The first electron miniband of a nonpolar GaN/AlGaN superlattice with eight layers in 8.5 nm

At zero in-plane momentum, an electron's envelope u(z) has H = −(d/dz) p (d/dz) + V, with p = (38.1/m) meV nm² for a relative mass m. These model layers repeat without end:

layer | material | d (nm) | V (meV) | m
1 | Al0.5Ga0.5N | 0.5 | 850 | 0.26
2 | GaN | 1.5 | 0 | 0.2
3 | Al0.5Ga0.5N | 0.5 | 850 | 0.26
4 | GaN | 1.5 | 0 | 0.2
5 | Al0.5Ga0.5N | 0.8 | 850 | 0.26
6 | GaN | 1.2 | 0 | 0.2
7 | Al0.25Ga0.75N | 0.5 | 400 | 0.23
8 | GaN | 2 | 0 | 0.2

Enclose miniband 1 for all Bloch vectors, in meV.

All bounds are rounded outwards (lower ones down, upper ones up). Widths, gaps and percentages come from the printed bounds.

A free (Neumann) cut lets u jump, so it can only lower the levels. A hard (Dirichlet) one forces u = 0, and can only raise them. Neither leaves any dependence on the Bloch vector. Cutting all eight interfaces leaves boxes with levels V + p(jπ/d)², from j = 0 if free and j = 1 if hard. Here p ≈ 146.538, 190.50, 146.538, 190.50, 146.538, 190.50, 165.652, 190.50 and pπ²/d² ≈ 5785.1, 835.63, 5785.1, 835.63, 2259.8, 1305.7, 6539.7, 470.04. Rounded outwards, the free levels start 0, 0 and the hard ones 471, 836.

Cutting through the middles of layers 1, 3, 5 and 7 leaves four wells.

between layers | lowest free levels ≥ | lowest hard levels ≤
1 and 3 | 170.8 | 436.7
3 and 5 | 192.4 | 393.6
5 and 7 | 177.2 | 538.6
7 and 1 | 94.3, 517.1 | 286.6, 1153.9

Sorted, these put miniband 1 in [94.3, 286.6] and miniband 2 above 170.8, which doesn't separate them.

Each level is certified by a count. A layer's solution with end values u and w gives ⟨H − E⟩ = a(u² + w²) − 2buw, where q = √(|E − V|/p), a = pq cot qd and b = pq/sin qd (hyperbolic if E < V). Adding these forms gives an exact Schur complement, a cyclic matrix in which neighbouring interfaces couple by −b (the last by +b if u is antiperiodic). So the levels below E number Σ ⌊qd/π⌋, over layers with E > V, plus that matrix's negative pivots (Wittrick–Williams).

By Floquet theory the bottom of miniband 1 is the first periodic level. At E = 131.2, with p and q unrounded in the later columns:

layer | E − V | q | qd | a | b
1 | −718.8 | 2.2148 | 1.107 | 404.102 | 240.762
2 | 131.2 | 0.8299 | 1.245 | 53.439 | 166.881
3 | −718.8 | 2.2148 | 1.107 | 404.102 | 240.762
4 | 131.2 | 0.8299 | 1.245 | 53.439 | 166.881
5 | −718.8 | 2.2148 | 1.772 | 343.872 | 113.648
6 | 131.2 | 0.8299 | 0.996 | 102.436 | 188.379
7 | −268.8 | 1.2738 | 0.637 | 374.938 | 309.921
8 | 131.2 | 0.8299 | 1.660 | −14.104 | 158.722

From the interface before layer 1, the diagonal is 389.998, 457.541, 457.541, 457.541, 397.311, 446.308, 477.374, 360.834 and the corner entry −158.722. These rounded entries have pivots 390, 309, 367, 300, 304, 404, 390, 0.18, of the same signs as the exact ones, so the count is 0 + 0 = 0 and the bottom is above 131.2.

The top of miniband 1 is the first antiperiodic level. At E = 134.1:

layer | E − V | q | qd | a | b
1 | −715.9 | 2.2103 | 1.105 | 403.686 | 240.946
2 | 134.1 | 0.8390 | 1.259 | 51.601 | 167.954
3 | −715.9 | 2.2103 | 1.105 | 403.686 | 240.946
4 | 134.1 | 0.8390 | 1.259 | 51.601 | 167.954
5 | −715.9 | 2.2103 | 1.768 | 343.320 | 113.849
6 | 134.1 | 0.8390 | 1.007 | 101.096 | 189.120
7 | −265.9 | 1.2670 | 0.633 | 374.479 | 310.141
8 | 134.1 | 0.8390 | 1.678 | −17.204 | 160.755

From the interface before layer 1, the diagonal is 386.482, 455.287, 455.287, 455.287, 394.921, 444.416, 475.575, 357.275 and the corner entry 160.755. These rounded entries have pivots 386, 305, 363, 295, 299, 401, 386, −0.023, of the same signs as the exact ones, so the count is 0 + 1 = 1 and the top is below 134.1.

Bisecting on the same count gives the levels for each choice of cut:

cut at | bottom ≥ | top ≤ | excess over the last row's width | time
every interface | 0 | 471 | 1.6×10⁴% | –
every barrier | 94.3 | 286.6 | 6624% | 0.3 s
middle of layer 1 only | 118.9 | 158.7 | 1292% | 0.1 s on average
middle of layer 2 only | 127.1 | 140.4 | 365% | –
middle of layer 3 only | 130.18 | 135.32 | 80% | –
middle of layer 4 only | 131.18 | 134.11 | 2.4% | –
middle of layer 5 only | 129.31 | 136.60 | 155% | –
middle of layer 6 only | 109.5 | 156.5 | 1543% | –
middle of layer 7 only | 109.8 | 186.4 | 2578% | –
middle of layer 8 only | 113.9 | 207.5 | 3173% | –
no cut | 131.24 | 134.10 | – | 0.4 s

The free cut in layer 7 loses about 21 at the bottom. Adding γu² just after it and subtracting γu² just before it changes nothing in the uncut crystal, but makes the bound 122.32 at γ = 37, 131.24 at γ = 74 and 42.36 at γ = 150 meV nm. These γ are chosen from the uncut crystal's edge state, as about half, once and twice its p(du/dz)/u ≈ 74.2 there.

With no cut, the bottom is also at most 131.25 and the top at least 134.09, so the width lies in [2.84, 2.86]. Miniband 2 starts in [207.55, 207.56], so the gap above lies in [73.45, 73.47].